Two unequal rooms joined by one door

The hard box 0 < x < 7, 0 < y < 7 has a thin hard wall at x = 5, open for 0 < y < 4. Bound the lowest levels of the continuum −∇².

Bounds, including those on the lowest level's shift, are rounded outwards (lower ones down, upper ones up). Gaps, percentages and the shift come from the printed numbers.

Without the wall, the first levels are 2π²/49 = 0.4028 and 5π²/49 = 1.007. With the door shut, the first is 74π²/1225 = 0.596205. At energy E, the mode sin qy with q = mπ/7 has κ = √(q² − E), and with unit value at the wall and zero at both ends, its slope drops there by D = κ(coth 5κ + coth 2κ).

Weinstein's method lowers the levels by relaxing ψ = 0 on the wall to the single condition ∫gψ dy = 0. Take g = 6 on (4, 4.25) and 1 on (4.25, 7), so that G = ∫g sin qy dy = [6 cos(4q) − 5 cos(17q/4) − cos(7q)]/q. At E = 0.502:

m | κ | D | G | G²/D ≤
1 | 0.548251i | −1.0141 | 2.9329 | −8.482
2 | 0.5511 | 1.243 | −2.781 | 6.223
3 | 1.145 | 2.314 | 0.377 | 0.062
4 | 1.649 | 3.303 | 0.907 | 0.250
5 | 2.129 | 4.259 | 0.251 | 0.015
6 | 2.598 | 5.196 | −1.673 | 0.539
7 | 3.0607 | 6.121 | 1.103 | 0.199
8 | 3.520 | 7.040 | 0.604 | 0.052
9 | 3.9766 | 7.953 | −0.952 | 0.114
10 | 4.4317 | 8.863 | −0.475 | 0.026

The later terms add at most 0.977, for a total of at most −0.025. A negative total means that the constraint removes the one level below E, so λ₁ ≥ 0.502. From above, let ψ solve −∇²ψ = Eψ in each room. Across the door it is piecewise linear, with 0 at the ends and 6 at 2 and 5 at 3.5. Its transform is F = [11/3 sin(2q) + 28/3 sin(7q/2) − 10 sin(4q)]/q². At E = 0.514:

m | κ | D | F | F²D ≤
1 | 0.55909i | −1.278 | 12.1674 | −189.2
2 | 0.5401 | 1.226 | 9.822 | 118.3
3 | 1.1396 | 2.303 | 0.042 | 0.1
4 | 1.6458 | 3.296 | −2.9196 | 28.1
5 | 2.1264 | 4.254 | 0.282 | 0.4
6 | 2.5956 | 5.191 | 0.949 | 4.7
7 | 3.0587 | 6.117 | −0.946 | 5.5
8 | 3.518 | 7.036 | −0.534 | 2.1
9 | 3.975 | 7.950 | 1.057 | 8.9
10 | 4.4304 | 8.861 | 0.467 | 2.0

The later terms add at most 16.1, for a total of at most −3. This has the sign of ∫|∇ψ|² − Eψ², so λ₁ ≤ 0.514. With several functions of each kind the sums become matrices, whose negative eigenvalues count the levels. The first row below starts afresh, with a constant g on each piece of wall and a single hat function in each door, and later rows subdivide these, most finely near the wall's tips.

functions g, ψ | λ₁ | λ₂ | λ₃ | λ₄ | λ₁'s gap/shift | time
1, 1 | 0.482 to 0.529 | 1.007 to 1.048 | 1.269 to 1.364 | 1.890 to 1.956 | 53% | 0.2 s
4, 3 | 0.5059 to 0.5115 | 1.027 to 1.040 | 1.316 to 1.328 | 1.929 to 1.951 | 6.3% | 0.2 s
8, 7 | 0.5074 to 0.5086 | 1.028 to 1.031 | 1.319 to 1.323 | 1.930 to 1.934 | 1.4% | 0.2 s
16, 14 | 0.50785 to 0.50799 | 1.028 to 1.029 | 1.320 to 1.321 | 1.930 to 1.932 | 0.16% | 0.3 s

The shift of λ₁ from the shut room is 0.08821 to 0.08836, and the table divides by the first. That is 46% of what removing the wall would give, with 57% of it open.